Bounding H² instead of H: the Majorana–Hubbard model on a graph of six sites and six bonds

The γᵢ are Hermitian, with γᵢγⱼ + γⱼγᵢ = 2δᵢⱼ, and act on 8 states, of both fermion parities. A string is a Hermitian product such as iγ₁γ₂, and squares to 1. Enclose the lowest eigenvalue E₀ of
  (a) H = iγ₁γ₂ + iγ₂γ₃ + iγ₂γ₄ + iγ₂γ₅ + iγ₄γ₆ + iγ₅γ₆ − γ₂γ₄γ₅γ₆
  (b) H = 2iγ₁γ₂ + 2iγ₂γ₃ + 2iγ₂γ₄ + 2iγ₂γ₅ + iγ₄γ₆ + iγ₅γ₆ + γ₂γ₄γ₅γ₆

Bounds are rounded outwards (lower ones down, upper ones up). Percentages come from the rounded numbers as printed.

(a) A sum Σ aP of mutually anticommuting strings squares to Σ a², so it is at least −√(Σ a²). Splitting the terms into such groups,
  iγ₁γ₂ + iγ₂γ₃ + iγ₂γ₄ + iγ₂γ₅ ≥ −√(1 + 1 + 1 + 1) = −2
  iγ₄γ₆ + iγ₅γ₆ ≥ −√(1 + 1) = −√2
  −γ₂γ₄γ₅γ₆ ≥ −1
and E₀ ≥ −3 − √2 ≥ −4.4143.

In H², only commuting pairs leave cross terms:
  2(iγ₁γ₂)(iγ₄γ₆) = −2γ₁γ₂γ₄γ₆
  2(iγ₁γ₂)(iγ₅γ₆) = −2γ₁γ₂γ₅γ₆
  2(iγ₂γ₃)(iγ₄γ₆) = −2γ₂γ₃γ₄γ₆
  2(iγ₂γ₃)(iγ₅γ₆) = −2γ₂γ₃γ₅γ₆
  2(iγ₂γ₄)(iγ₅γ₆) = −2γ₂γ₄γ₅γ₆
  2(iγ₂γ₄)(−γ₂γ₄γ₅γ₆) = 2iγ₅γ₆
  2(iγ₂γ₅)(iγ₄γ₆) = 2γ₂γ₄γ₅γ₆
  2(iγ₂γ₅)(−γ₂γ₄γ₅γ₆) = −2iγ₄γ₆
  2(iγ₄γ₆)(−γ₂γ₄γ₅γ₆) = −2iγ₂γ₅
  2(iγ₅γ₆)(−γ₂γ₄γ₅γ₆) = 2iγ₂γ₄
So H² = 7 − 2γ₁γ₂γ₄γ₆ − 2γ₁γ₂γ₅γ₆ − 2γ₂γ₃γ₄γ₆ − 2γ₂γ₃γ₅γ₆ + 2iγ₅γ₆ − 2iγ₄γ₆ − 2iγ₂γ₅ + 2iγ₂γ₄. Shifting H cancels iγ₅γ₆ and iγ₂γ₄: (H − 1)² = 8 − 2γ₁γ₂γ₄γ₆ − 2γ₁γ₂γ₅γ₆ − 2iγ₁γ₂ − 2γ₂γ₃γ₄γ₆ − 2γ₂γ₃γ₅γ₆ − 2iγ₂γ₃ + 2γ₂γ₄γ₅γ₆ − 4iγ₄γ₆ − 4iγ₂γ₅.

Grouping again,
  −2iγ₁γ₂ − 2iγ₂γ₃ − 4iγ₂γ₅ ≤ √(4 + 4 + 16) = 2√6
  −4iγ₄γ₆ − 2γ₁γ₂γ₅γ₆ − 2γ₂γ₃γ₅γ₆ ≤ √(16 + 4 + 4) = 2√6
  −2γ₁γ₂γ₄γ₆ − 2γ₂γ₃γ₄γ₆ + 2γ₂γ₄γ₅γ₆ ≤ √(4 + 4 + 4) = 2√3
Thus (H − 1)² ≤ 8 + 2√3 + 4√6 and E₀ ≥ −3.6111.

For an upper bound, start from the uniform mixture with iγ₁γ₂ = iγ₄γ₆ = −1. With c = cos θ and s = sin θ, U = exp(iθG/2) has U†PU = cP + i·sPG if P anticommutes with G. Apply U in turn for
  G = iγ₁γ₅, c₁ = 3/5, s₁ = −4/5
  G = iγ₁γ₃, c₂ = 21/29, s₂ = −20/29
  G = iγ₁γ₄, c₃ = 40/41, s₃ = −9/41
Only products of the fixed strings have nonzero means in the starting state, so ⟨iγ₁γ₂⟩ = −c₁c₂c₃ = −504/1189, ⟨iγ₂γ₃⟩ = c₁s₂ = −12/29, ⟨iγ₂γ₄⟩ = c₁c₂s₃ = −567/5945, ⟨iγ₂γ₅⟩ = s₁ = −4/5, ⟨iγ₄γ₆⟩ = −c₃ = −40/41, ⟨iγ₅γ₆⟩ = 0, ⟨γ₂γ₄γ₅γ₆⟩ = −s₁c₃ = 32/41. This gives ⟨H⟩ = −504/1189 − 12/29 − 567/5945 − 4/5 − 40/41 − 32/41 ≤ −3.4891.

Hence −3.6111 ≤ E₀ ≤ −3.4891, a gap of 3.5% of the trial energy's depth below the spectrum's mean (at 0). Numerically (uncertified) E₀ ≈ −3.5576, so the upper bound has 56% of the slack.

(b) Grouping the terms,
  2iγ₁γ₂ + 2iγ₂γ₃ + 2iγ₂γ₄ + 2iγ₂γ₅ ≥ −√(4 + 4 + 4 + 4) = −4
  iγ₄γ₆ + iγ₅γ₆ ≥ −√(1 + 1) = −√2
  γ₂γ₄γ₅γ₆ ≥ −1
and E₀ ≥ −5 − √2 ≥ −6.4143.

The cross terms are
  2(2iγ₁γ₂)(iγ₄γ₆) = −4γ₁γ₂γ₄γ₆
  2(2iγ₁γ₂)(iγ₅γ₆) = −4γ₁γ₂γ₅γ₆
  2(2iγ₂γ₃)(iγ₄γ₆) = −4γ₂γ₃γ₄γ₆
  2(2iγ₂γ₃)(iγ₅γ₆) = −4γ₂γ₃γ₅γ₆
  2(2iγ₂γ₄)(iγ₅γ₆) = −4γ₂γ₄γ₅γ₆
  2(2iγ₂γ₄)(γ₂γ₄γ₅γ₆) = −4iγ₅γ₆
  2(2iγ₂γ₅)(iγ₄γ₆) = 4γ₂γ₄γ₅γ₆
  2(2iγ₂γ₅)(γ₂γ₄γ₅γ₆) = 4iγ₄γ₆
  2(iγ₄γ₆)(γ₂γ₄γ₅γ₆) = 2iγ₂γ₅
  2(iγ₅γ₆)(γ₂γ₄γ₅γ₆) = −2iγ₂γ₄
So H² = 19 − 4γ₁γ₂γ₄γ₆ − 4γ₁γ₂γ₅γ₆ − 4γ₂γ₃γ₄γ₆ − 4γ₂γ₃γ₅γ₆ − 4iγ₅γ₆ + 4iγ₄γ₆ + 2iγ₂γ₅ − 2iγ₂γ₄. Shifting H cancels iγ₄γ₆: (H − 2)² = 23 − 4γ₁γ₂γ₄γ₆ − 4γ₁γ₂γ₅γ₆ − 8iγ₁γ₂ − 4γ₂γ₃γ₄γ₆ − 4γ₂γ₃γ₅γ₆ − 8iγ₂γ₃ − 4γ₂γ₄γ₅γ₆ − 8iγ₅γ₆ − 10iγ₂γ₄ − 6iγ₂γ₅.

Grouping again,
  −8iγ₁γ₂ − 8iγ₂γ₃ − 10iγ₂γ₄ − 6iγ₂γ₅ ≤ √(64 + 64 + 100 + 36) = 2√66
  −4γ₁γ₂γ₄γ₆ − 4γ₂γ₃γ₄γ₆ − 8iγ₅γ₆ ≤ √(16 + 16 + 64) = 4√6
  −4γ₁γ₂γ₅γ₆ − 4γ₂γ₃γ₅γ₆ − 4γ₂γ₄γ₅γ₆ ≤ √(16 + 16 + 16) = 4√3
Thus (H − 2)² ≤ 23 + 4√3 + 4√6 + 2√66 and E₀ ≥ −5.4816.

For an upper bound, start from the uniform mixture with iγ₂γ₄ = iγ₅γ₆ = −1. Apply U in turn for
  G = iγ₁γ₄, c₁ = 4/5, s₁ = 3/5
  G = iγ₃γ₄, c₂ = 4/5, s₂ = −3/5
  G = iγ₂γ₆, c₃ = 24/25, s₃ = 7/25
Then ⟨iγ₁γ₂⟩ = −s₁c₃ = −72/125, ⟨iγ₂γ₃⟩ = c₁s₂c₃ = −288/625, ⟨iγ₂γ₄⟩ = −c₁c₂c₃ = −384/625, ⟨iγ₂γ₅⟩ = −s₃ = −7/25, ⟨iγ₄γ₆⟩ = c₁c₂s₃ = 112/625, ⟨iγ₅γ₆⟩ = −c₃ = −24/25, ⟨γ₂γ₄γ₅γ₆⟩ = −c₁c₂ = −16/25. This gives ⟨H⟩ = 2·(−72/125) + 2·(−288/625) + 2·(−384/625) + 2·(−7/25) + 112/625 − 24/25 − 16/25 = −5.2832.

Hence −5.4816 ≤ E₀ ≤ −5.2832, a gap of 3.8% of the trial energy's depth below the spectrum's mean (at 0). Numerically E₀ ≈ −5.4035, so the upper bound has 61% of the slack.